A waveguide of width 3 with three bulges

x | 0 | 3 | 5 | 8 | 9 | 11 | 13 | 16 | 18 | 20
ceiling | 3 | 4 | 6 | 3 | 1 | 3 | 2 | 3 | 4 | 1
floor | 0 | 1 | 0 | −1 | 0 | −1 | 0 | 1 | −1 | −2

Two hard walls run straight between these heights, and level beyond them. Bound the eigenvalues λₙ of −∇² below the continuum.

Bounds are rounded outwards (lower ones down, upper ones up), and all levels with the potential V are rounded down. Gaps and percentages come from the printed numbers.

The continuum's edge is π²/9 = 1.096623. A cross-section of width w costs at least V = π²/w², so the lowest level of −f″ + Vf is a lower bound. Trial states f(x) times the local transverse ground state instead see W = V + (π²(a² + ab + b²)/3 + (a − b)²/4)/w², where a and b are the floor's and ceiling's slopes. So every level of −f″ + Wf is an upper bound (Born–Huang).

x | w | a, b | Ww²
0 to 3 | 3 | 1/3, 1/3 | 10π²/9 = 10.97
3 to 5 | 3 to 6 | −1/2, 1 | 5π²/4 + 9/16 = 12.90
5 to 8 | 6 to 4 | −1/3, −1 | 40π²/27 + 1/9 = 14.73
8 to 9 | 4 to 1 | 1, −2 | 2π² + 9/4 = 21.99
9 to 11 | 1 to 4 | −1/2, 1 | 5π²/4 + 9/16 = 12.90
11 to 13 | 4 to 2 | 1/2, −1/2 | 13π²/12 + 1/4 = 10.94
13 to 16 | 2 | 1/3, 1/3 | 10π²/9 = 10.97
16 to 18 | 2 to 5 | −1, 1/2 | 5π²/4 + 9/16 = 12.90
18 to 20 | 5 to 3 | −1/2, −3/2 | 25π²/12 + 1/4 = 20.81

At the energy edge − κ², the solution that decays on the left starts with f′/f = κ. By Sturm, a level lies lower exactly if f has a node or ends with f′/f < −κ. In unit steps, integrate with each step's least V at κ = 0.78, and with its largest W at κ = 0.38. The integration carries unrounded values.

to x | w there | least V | f′/f | largest W | f′/f
1 | 3 | 1.097 | 0.780 | 1.218 | 0.463
2 | 3 | 1.097 | 0.780 | 1.218 | 0.496
3 | 3 | 1.097 | 0.780 | 1.218 | 0.509
4 | 9/2 | 0.487 | 0.438 | 1.433 | 0.642
5 | 6 | 0.274 | 0.141 | 0.637 | 0.168
6 | 16/3 | 0.274 | −0.078 | 0.518 | −0.286
7 | 14/3 | 0.347 | −0.247 | 0.677 | −0.861
8 | 4 | 0.453 | −0.376 | 0.921 | −6.9
9 | 1 | 0.617 | −0.396 | 21.989 | node
10 | 5/2 | 1.579 | 0.594 | 12.900 | –
11 | 4 | 0.617 | 0.457 | 2.064 | –
12 | 3 | 0.617 | 0.403 | 1.216 | –
13 | 2 | 1.097 | 0.682 | 2.736 | –
14 | 2 | 2.467 | 1.349 | 2.742 | –
15 | 2 | 2.467 | 1.403 | 2.742 | –
16 | 2 | 2.467 | 1.407 | 2.742 | –
17 | 7/2 | 0.806 | 0.745 | 3.225 | –
18 | 5 | 0.395 | 0.367 | 1.053 | –
19 | 4 | 0.395 | 0.196 | 1.301 | –
20 | 3 | 0.617 | 0.269 | 2.312 | –

The first ends above −0.78 with no node, so no level is below 0.4882. The second has a node, so λ₁ ≤ 0.9523. These and finer steps give these levels, where with V only the first is a bound:

step | levels with V | with W
1 | 0.5040, 0.7562, 0.9442 | 0.9464
1/4 | 0.5697, 0.8506, 1.096399 | 0.8031
1/32 | 0.5914, 0.8853 | 0.7726

Cutting off a lead 1.5 widths down with a Robin wall of coefficient κ leaves a tail that costs at least its threshold minus κ². So λₙ is at least the smaller of that and the cut region's n-th level, which finite elements bound by Lehmann–Goerisch. The same functions, with tails that decay at the rate κ, give upper bounds. Binding is the edge minus the upper bound.

n | κ | lower | upper | binding/edge | gap/binding
1 | 0.622 | 0.709649 | 0.709651 | 35.3% | 0.00052%

Neumann cuts at x = 0 and 20 leave level 2 at or above 1.173, so exactly one level lies below the edge. Of the binding energy of λ₁, in steps of 1/32, V gives 131%, and W gives 84%. The stepped V also has one spurious level.